One- and two-photon Jaynes–Cummings model with a Stark term and a Kerr term: lowest level of a sector

A doublet (σz = ±1, σ₊ = σ₋† = |↑⟩⟨↓|) couples to an untruncated oscillator a. In units of a's quantum,
H = a†a + 1.5σz − 0.5σz a†a + 0.2a†²a² + 0.6(a²σ₊ + a†²σ₋) + 0.2(aσ₊ + a†σ₋).
Enclose the lowest energy E among the states that H connects to |1,↓⟩ (one quantum).

Bounds are rounded outwards (lower ones down, upper ones up). Gaps, misses and percentage errors come from the printed numbers.

a²σ₊ annihilates |1,↓⟩, and aσ₊ and a†²σ₋ alternately generate |1,↓⟩, |0,↑⟩, |2,↓⟩, |1,↑⟩, |3,↓⟩, …. In this chain d(n) = ⟨n|H|n⟩ and β(n) = ⟨n−1|H|n⟩², counting sites from 0.
|j+1,↓⟩: d(2j) = (j+1) − 1.5 + 0.5(j+1) + 0.2j(j+1) = 0.2j² + 1.7j, β(2j) = 0.36j(j+1).
|j,↑⟩: d(2j+1) = j + 1.5 − 0.5j + 0.2j(j−1) = 0.2j² + 0.3j + 1.5, β(2j+1) = 0.04(j+1).
Thus d = 0, 1.5, 1.9, 2, 4.2, 2.9, 6.9, 4.2, … and β = 0, 0.04, 0.72, 0.08, 2.16, 0.12, 4.32, 0.16, ….

For any weight q > 0, a link can lower the energy by at most qψ(n)² + (β/q)ψ(n−1)², by a completed square. So H ≥ diag R, with R(n) = d(n) − q(n) − β(n+1)/q(n+1) and q(0) = 0. The weights q(2j) = 0.8(j+1) and q(2j+1) = 0.5(j+1) give, for n ≥ 1,
R(2j) = 0.2j² + 1.7j − 0.8(j+1) − 0.08 = 0.2j² + 0.9j − 0.88,
R(2j+1) = 0.2j² + 0.3j + 1.5 − 0.5(j+1) − 0.45(j+1) = 0.2j² − 0.65j + 0.55.
So R = −0.08, 0.55, 0.22, 0.1, 1.72, … and E ≥ R(0) = −0.08.

Now keep sites 0 to 3 exact. For the tail, q(2j) = 0.9(j+1) and q(2j+1) = 0.5(j+1) give, for n ≥ 1,
R(2j) = 0.2j² + 1.7j − 0.9(j+1) − 0.08 = 0.2j² + 0.8j − 0.98,
R(2j+1) = 0.2j² + 0.3j + 1.5 − 0.5(j+1) − 0.4(j+1) = 0.2j² − 0.6j + 0.6.
Beyond site 3, R(n) ≥ R(5) = 0.2 ≥ x = −0.0349, so there the pivots of H − x, eliminated inwards by p(n) = d(n) − x − β(n+1)/p(n+1), are at least q(n). From q(4) = 2.7, rounding down:
p(3): 2.0349 − 2.16/2.7 → 1.2349
p(2): 1.9349 − 0.08/1.2349 → 1.8701
p(1): 1.5349 − 0.72/1.8701 → 1.1498
p(0): 0.0349 − 0.04/1.1498 → 0.0001
All are positive, so E ≥ −0.0349. The state ψ = (100, −17, 8, −1) has Σψ² = 10354 and Σdψ² = 433.5 + 121.6 + 2 = 557.1, and the links subtract 2(1700√0.04 + 136√0.72 + 8√0.08) ≥ 915.3, so ⟨H⟩ ≤ (557.1 − 915.3)/10354 ≤ −0.0345.

The coupling lowers the level by S = d(0) − E ≈ 0.0347. Each row is a separate certificate, whose pivots keep more digits than the worked ones.
last site kept | lower (pivots) | upper (chain cut there) | gap/S | time
1 | −0.0353 | −0.0262 | 0.26 | 3 ms
2 | −0.03489 | −0.03441 | 0.014 | 3 ms
3 | −0.03479 | −0.03463 | 0.0046 | 3 ms
4 | −0.0347184 | −0.0347163 | 6.1e-5 | 3 ms
5 | −0.03471810 | −0.03471737 | 2.1e-5 | 3 ms
6 | −0.0347176586 | −0.0347176544 | 1.2e-7 | 5 ms

The bound −0.08 misses by 130% of S, of which 45% is ⟨R⟩ − R(0) and 55% the dropped squares. Uncertified, ⟨a†a⟩ ≈ 0.977 and ⟨σz⟩ ≈ −0.941.

Second-order perturbation theory about site 0 gives 0 − 0.04/1.5 ≈ −0.02667, which is too high by 23% of S. Fourth order adds (0.04/1.5²)(0.04/1.5 − 0.72/1.9) ≈ −0.00626, and the sum, −0.03293, is too high by 5.2% of S.

With the couplings scaled by λ, new round weights, and the miss and S taken from each row's upper bound:
λ | bound from the least R | E | its miss/S
0.25 | −0.00313 | [−0.00170, −0.00169] | 85%
0.5 | −0.01250 | [−0.00709, −0.00708] | 77%
1.5 | −0.430 | [−0.122, −0.121] | 255%
2 | −1.400 | [−0.508, −0.507] | 176%
3 | −3.54 | [−2.47, −2.46] | 44%